Ground-state energy in 16 dimensions of matter with the Riesz repulsion 1/r¹⁷

Identical classical particles lie in 16 dimensions at mean density 1, with the pair energy v(r) = 1/r¹⁷. Bound e₀, the infimum of the energy per particle e over all periodic configurations, with any cell and any number of particles in it.

Bounds are rounded outwards (lower ones down, upper ones up). Gaps come from the printed bounds.

The potential is a mixture of Gaussians, v = ∫ exp(−τr²) dμ with dμ = τ^(15/2) dτ/Γ(17/2). Each is positive and has a positive transform, so it contributes at least the larger of 0 and [(π/τ)⁸ − 1]/2. So split v at τ = π into the narrow part s = Γ(17/2, πr²)/(Γ(17/2) r¹⁷) and the wide part w, with ŵ(k) = ∫₀^π (π/τ)⁸ exp(−π²k²/τ) dμ. Poisson summation gives
e = b + ½ Σ n s(r) + ½ Σ m ŵ(k),
where n is the mean number of partners at distance r, m ≥ 0 is the Bragg intensity at |k| > 0 (1 for each reciprocal vector of a lattice), and transforms use exp(−2πik·x). Both sums are nonnegative, as in Onsager's argument, so e₀ ≥ b = [ŵ(0) − w(0)]/2 ≈ (2.396679 − 0.140981)/2, which rounds down to 1.12784.

Crystals, with both sums taken over all shells and their tails bounded:
crystal | first two r (n) | ½ Σ n s | first two k (m) | ½ Σ m ŵ | e, at most
Barnes–Wall | 1.682 (4320), 2.06 (61440) | 0.13605 | 1.682 (4320), 2.06 (61440) | 0.03929 | 1.3032
D₁₆⁺ | 1.414 (480), 2 (61920) | 0.5290 | 1.414 (480), 2 (61920) | 0.0799 | 1.7368
D₁₆ | 1.354 (480), 1.915 (29152) | 1.1818 | 1.044 (32), 1.477 (480) | 0.1824 | 2.4921
D₁₆* | 1.044 (32), 1.477 (480) | 7.8000 | 1.354 (480), 1.915 (29152) | 0.1415 | 9.0694
ℤ¹⁶ | 1 (32), 1.414 (480) | 16.4424 | 1 (32), 1.414 (480) | 0.2844 | 17.8547

The sums can't both be small. For any radial Schwartz function g, Σ n g(r) − Σ m ĝ(k) = ĝ(0) − g(0), so g ≤ s and ĝ ≥ −ŵ give Cohn and Kumar's bound e₀ ≥ b + [ĝ(0) − g(0)]/2. One shell, the same in r and k, satisfies this identity for every cubic in x = πr² times e⁻ˣ if x² − 15x + 45 = 0 and n = m = eˣ/((1/4)x − 1). The larger root is x = 10.85, so r = 1.8588 and n = 30199. A cubic can thus gain at most (30199/2)(5.199×10⁻⁶ + 1.891×10⁻⁶), which rounds up to 0.108. With x = πr² and y = πk², the transform takes x, x², x³ times e⁻ˣ to 8 − y, 72 − 18y + y², 720 − 270y + 30y² − y³ times e⁻ʸ. So
g = (0.0109 + 0.00933x + 0.00862x² − 0.000674x³) e⁻ˣ has
ĝ = (0.2209 + 0.01749y − 0.0116y² + 0.000674y³) e⁻ʸ.
Interval arithmetic proves both inequalities for this pair, which gains 0.105: e₀ ≥ 1.232.

Optimized polynomials, verified in the same way. Gaps are relative to the upper bound. The shells (uncertified) are the first with a weight over 0.001 in the relaxed optimum, the cheapest n, m ≥ 0 that obey Poisson's formula to that degree. No configuration need have them.
degree | r (n) | k (m) | lower bound | gap | seconds
3 | 1.859 (3.02×10⁴) | 1.859 (3.02×10⁴) | 1.2349 | 5.2% | 0.05
7 | 1.778 (1.29×10⁴), 2.381 (1.07×10⁶) | 1.778 (1.29×10⁴), 2.38 (1.07×10⁶) | 1.2652 | 2.9% | 0.08
11 | 1.753 (9825), 2.288 (4.75×10⁵) | 1.753 (9825), 2.288 (4.75×10⁵) | 1.2751 | 2.2% | 0.1
19 | 1.741 (8620), 2.243 (3.16×10⁵) | 1.741 (8620), 2.243 (3.16×10⁵) | 1.2796 | 1.8% | 0.1
31 | 1.739 (8438), 2.235 (292789) | 1.739 (8438), 2.235 (292789) | 1.2800 | 1.8% | 0.3
So 1.2800 ≤ e₀ ≤ 1.3032.

On the Barnes–Wall crystal, the slack n (s − g)/2 or m (ŵ + ĝ)/2 of the last g is shared as 21.5% at r = 1.682, 27.7% at r = 2.06, 7.2% at r = 2.378, 11.7% at k = 1.682, 22.0% at k = 2.06, 6.5% at k = 2.378 and 3.4% farther out.